Lowest energy at 3/2 flux quanta per cell in a hexagonal lattice with plane group p3m1

A spinless charge in the infinite plane has H = (−i∇ − A)² + V, with

V = 0.2 C₁ − 0.3 C₂ + 0.2 C₃
C₁ = sin x − sin y − sin(x − y)
C₂ = cos(2x − y) + cos(x − 2y) + cos(x + y)
C₃ = cos 2x + cos 2y + cos(2x − 2y)

The coordinates are the phases bᵢ·r of the cell's reciprocal basis, so ∇² = ∂x² + ∂x∂y + ∂y², with energies in units of ħ²b₁²/2m. Reciprocal vectors G = (h, j) have integer entries, and |G|² = h² + hj + j². Lengths are in units of 1/b₁. The field B = curl A is uniform, and B times the cell's area is 2π × 3/2. Bound the bottom E₀ of the spectrum.

Bounds are rounded outwards (lower ones down, upper ones up) unless marked ≈, and the factors exp(−X/2) and √(1 − exp(−X)) below are rounded up. Percentages come from the printed numbers.

The cell's area is 4π²/√0.75, so B ≈ 0.20675, and without V the Landau levels are (2n + 1)B. Term by term V ≥ −(0.2×3 + 0.3×3 + 0.2×3) = −2.1, and subdividing the cell proves V ≥ v = −1.72. Hence E₀ ≥ B + v ≥ −1.514. By the diamagnetic inequality, E₀ is also at least its value with no field, which plane waves put above −0.190. To mix the two, let K = (−i∇ − A)² ≥ B and write H = 0.1K + (0.9K + V). The bracket is at least the bottom of −0.9∇² + V, which plane waves put above −0.221. So E₀ ≥ 0.1B − 0.221 ≥ −0.201, which gains nothing.

Let P project on the lowest Landau level. It turns a wave exp(iG·r) into exp(−X/2) times a unitary, with X = |G|²/2B. These are the waves of V and V²:

wave | G² | sum of coefficients' sizes ≤ | X | exp(−X/2) ≤
C₁ | 1 | 3 | 2.42 | 0.299
C₂ | 3 | 3 | 7.26 | 0.027
C₃ | 4 | 3 | 9.67 | 0.008
C₄ = cos x + cos y + cos(x − y) | 1 | 3 | 2.42 | 0.299
C₅ = sin 2x − sin 2y − sin(2x − 2y) | 4 | 3 | 9.67 | 0.008
C₆ = cos(3x − 2y) + cos(3x − y) + cos(2x − 3y) + cos(2x + y) + cos(x − 3y) + cos(x + 2y) | 7 | 6 | 16.9 | 0.001
C₇ = sin(3x − 2y) − sin(3x − y) + sin(2x − 3y) − sin(2x + y) − sin(x − 3y) + sin(x + 2y) | 7 | 6 | 16.9 | 0.001
C₈ = cos 3x + cos 3y + cos(3x − 3y) | 9 | 3 | 21.8 | 0.001
C₉ = sin 3x − sin 3y − sin(3x − 3y) | 9 | 3 | 21.8 | 0.001
C₁₀ = cos(4x − 2y) + cos(2x − 4y) + cos(2x + 2y) | 12 | 3 | 29.0 | 0.001
C₁₁ = cos(4x − 3y) + cos(4x − y) + cos(3x − 4y) + cos(3x + y) + cos(x − 4y) + cos(x + 3y) | 13 | 6 | 31.4 | 0.001
C₁₂ = cos 4x + cos 4y + cos(4x − 4y) | 16 | 3 | 38.7 | 0.001

So ‖PVP‖ ≤ 0.6×0.299 + 0.9×0.027 + 0.6×0.008 = 0.2085. Each wave leaks out of the level with amplitude √(1 − exp(−X)), so the squared coupling to higher levels is at most (0.6×0.955 + 0.9×1 + 0.6×1)² ≤ 4.298. It's also at most ‖PV²P‖, and
V² = 0.255 − 0.16 C₁ + 0.13 C₂ + 0.02 C₃ − 0.16 C₄ + 0.12 C₅ − 0.06 C₆ + 0.1 C₇ + 0.09 C₈ + 0.04 C₉ + 0.085 C₁₀ − 0.06 C₁₁ + 0.02 C₁₂
makes that at most 0.255 + 0.48×0.299 + 0.39×0.027 + 0.06×0.008 + 0.48×0.299 + 0.36×0.008 + 0.36×0.001 + 0.6×0.001 + 0.27×0.001 + 0.12×0.001 + 0.255×0.001 + 0.36×0.001 + 0.06×0.001 ≤ 0.558. The two blocks of H are at least B − 0.2085 ≥ −0.0018 and 3B + v ≥ −1.0998. The 2×2 matrix with that diagonal and squared coupling 0.558 gives E₀ ≥ −1.478, which is no improvement. From above, the level's Gaussian state damps each wave by exp(−X). Centred at (4/3, 2/3)π, where C₁ ≈ −2.60, C₂ ≈ 3.00 and C₃ ≈ −1.50, it gives E₀ ≤ 0.160.

The unitaries for (1, 0) and (0, 1) commute up to exp(±2πi × 2/3), so they reduce to 3×3 clock and shift matrices, times phases exp(iθ₁) and exp(iθ₂). Now let P keep N levels. At each θ, Ritz's method gives an upper bound. Any E < (2N + 1)B + v is a lower one if no eigenvalue falls below it on subtracting [PV²P − (PVP)²]/[(2N + 1)B + v − E] (Schur). The best state's energy is stationary in θ, so a grid of half-spacing δ misses it by at most ½Σ|V(G)|(|h| + |j|)²δ² ≈ 6.30δ², an allowance that the lower bounds include.

N | (2N + 1)B + v | E₀ ≥ | E₀ ≤ | width/(B − E₀) | allowance for θ | time
1 | −1.10 | −1.355 | 0.107 | 458% | 0.021 | 0.1 s
2 | −0.69 | −1.101 | 0.081 | 370% | 0.021 | 0.2 s
4 | 0.14 | −0.581 | −0.004 | 181% | 0.0024 | 1.4 s
8 | 1.79 | −0.185 | −0.072 | 35% | 0.0024 | 2.4 s
20 | 6.76 | −0.1173 | −0.1125 | 1.5% | 0.0024 | 5.1 s

So −0.1173 ≤ E₀ ≤ −0.1125, and the lattice lowers the energy by between 0.3192 and 0.3241. The table's percentages take B − E₀ as 0.3192. At other fields:

flux quanta | B | E₀ | B − E₀
0 | 0 | [−0.190, −0.189] | [0.189, 0.190]
1 | 0.1378 | [−0.169, −0.141] | [0.278, 0.307]
3/2 | 0.20675 | [−0.1173, −0.1125] | [0.3192, 0.3241]
4 | 0.5513 | [0.024, 0.027] | [0.524, 0.528]